Grand potential of free fermions on the ruby lattice at T = 1

The infinite ruby lattice has sites A to F in each cell (r₁,r₂). The bonds are A–B, A–C, A–D(−1,0), A–E(0,−1), B–C, B–D, B–F(0,−1), C–E, C–F(−1,0), D–E, D–F, E–F and their translates, where a bare letter means cell 0. Spinless fermions hop with the one-particle matrix h, whose elements are −1 on every bond, at zero chemical potential. With Boltzmann's constant 1, bound W = −T ln 2 − Ω, where Ω is the grand potential per site.

Bounds are rounded outwards (lower ones down, upper ones up), and the gaps between them come from the printed numbers.

Over h's eigenvalues ε, Ω = ⟨ε⟩/2 − T⟨ln 2cosh(ε/2T)⟩. So W is the mean of g(x) = ln cosh((1/2)√x) over the spectrum of x = h². As a sum of T ln(1 + x/ν²) over Matsubara frequencies ν, g has derivatives of alternating sign. The largest absolute row sum of h is 4, so x ≤ 16.

Summing the squares in a row of hᵏ gives the diagonal of h²ᵏ.
h²: 4×1² = 4; h⁴: 4² + 2×2² + 8×1² = 32; h⁶: 4×8² + 13×2² + 6×1² = 314; h⁸: 32² + 2×20² + 2×14² + 6×13² + 2×6² + 3×4² + 12×3² + 6×2² + 6×1² = 3488.

For k = 0, 1, …, the moments mₖ = ⟨xᵏ⟩ begin 1, 4, 32, 314, 3488, 42144, 540250, 7224536. The means of (16 − x)xᵏ begin 12, 32, 198, 1536, 13664, 134054.

A Gauss, Radau or Lobatto rule replaces the spectrum by a few weighted nodes with the same moments up to order K, fixing none, one or both ends of x's range as nodes. The others are the roots of a polynomial that is orthogonal under the weight which vanishes at those ends. The rule integrates a Hermite interpolant of g, whose remainder has one sign, so rules with a node at 0 give lower bounds and the others upper bounds.
K = 1: Lobatto gives (3/4) g(0) + (1/4) g(16), so W ≥ 0.331.
   Gauss gives g(4), so W ≤ 0.434.
K = 2: Radau gives (1/2) g(0) + (1/2) g(8), so W ≥ 0.389.
   Radau gives (9/10) g(8/3) + (1/10) g(16) ≈ 0.272 + 0.133, so W ≤ 0.405.
K = 3: Lobatto gives (169/396) g(0) + 0.52705 g(99/16) + (29/628) g(16) ≈ 0 + 0.33227 + 0.06119, so W ≥ 0.3934.
   Gauss, from the roots of 8x² − 93x + 116, gives 0.7064 g((93 − √4937)/16) + 0.293635 g((93 + √4937)/16) ≈ 0.1187 + 0.2773, so W ≤ 0.3960.
K = 4: Radau, from the roots of 58x² − 976x + 3255, gives 0.3708 g(0) + 0.483488 g(4.58349) + 0.145698 g(12.2441) ≈ 0 + 0.236157 + 0.158258, so W ≥ 0.39441.
   Radau, from the roots of 338x² − 3024x + 2487, gives 0.599817 g(0.91626) + 0.370477 g(8.0305) + 0.0297064 g(16) ≈ 0.06623 + 0.28930 + 0.03936, so W ≤ 0.39489.
K = 5: Lobatto, from the roots of 2487x² − 33280x + 86544, gives 0.3365 g(0) + 0.421116 g(3.53355) + 0.221994 g(9.84803) + 0.02036 g(16) ≈ 0 + 0.163722 + 0.203875 + 0.026977, so W ≥ 0.394574.
   Gauss, from the roots of 1207x³ − 24596x² + 117552x − 62134, gives 0.519101 g(0.602202) + 0.3927486 g(6.382721) + 0.088150743 g(13.392873) ≈ 0.0381326 + 0.2540951 + 0.1024385, so W ≤ 0.394667.
K = 6: Radau, from the roots of 31067x³ − 777698x² + 5459296x − 9715499, gives 0.3097744 g(0) + 0.3586112 g(2.71727) + 0.2757641 g(8.09054) + 0.05585028 g(14.2251) ≈ 0 + 0.110090 + 0.216637 + 0.067881, so W ≥ 0.394608.
   Radau, from the roots of 232997x³ − 3905174x² + 15151776x − 5792981, gives 0.466124 g(0.428429) + 0.3751087 g(5.224603) + 0.143032 g(11.1076) + 0.01573517 g(16) ≈ 0.0245293 + 0.2050253 + 0.1442230 + 0.0208491, so W ≤ 0.394627.

Gaps are relative to the last row's midpoint, W ≈ 0.395.
K | W ≥ | W ≤ | gap/W
6 | 0.394608 | 0.394627 | 0.0048%
7 | 0.3946137 | 0.3946176 | 0.00099%
8 | 0.39461545 | 0.39461624 | 0.00020%
9 | 0.39461582 | 0.39461599 | 4.3×10⁻⁵%
These rules and 20 exact moments took 0.2 s. The high-temperature series begins 1/2 − 1/6 + 157/1440 − 1853/20160 ≈ 0.3504. Over a range of T, K = 8 gives:
T | W ≥ | W ≤
4 | 0.122497 | 0.122498
2 | 0.231994 | 0.231995
1 | 0.394615 | 0.394617
1/2 | 0.56131 | 0.56155
1/4 | 0.6765 | 0.6809

Now reverse the hopping's sign on the A–C bonds.
At A, C, D and F, h²: 4×1² = 4; h⁴: 4² + 2² + 8×1² = 28; h⁶: 2×8² + 2×6² + 9×2² + 6×1² = 242.
At B and E, h²: 4×1² = 4; h⁴: 4² + 2×2² + 8×1² = 32; h⁶: 4×8² + 7×2² + 6×1² = 290.
The moments become 1, 4, 88/3, 258, 7360/3, 73112/3, …, first differing at m₂. With the same K for both models, it takes K = 3 to prove that this lowers Ω, by W ≥ 0.3988 against the old bound, W ≤ 0.3960.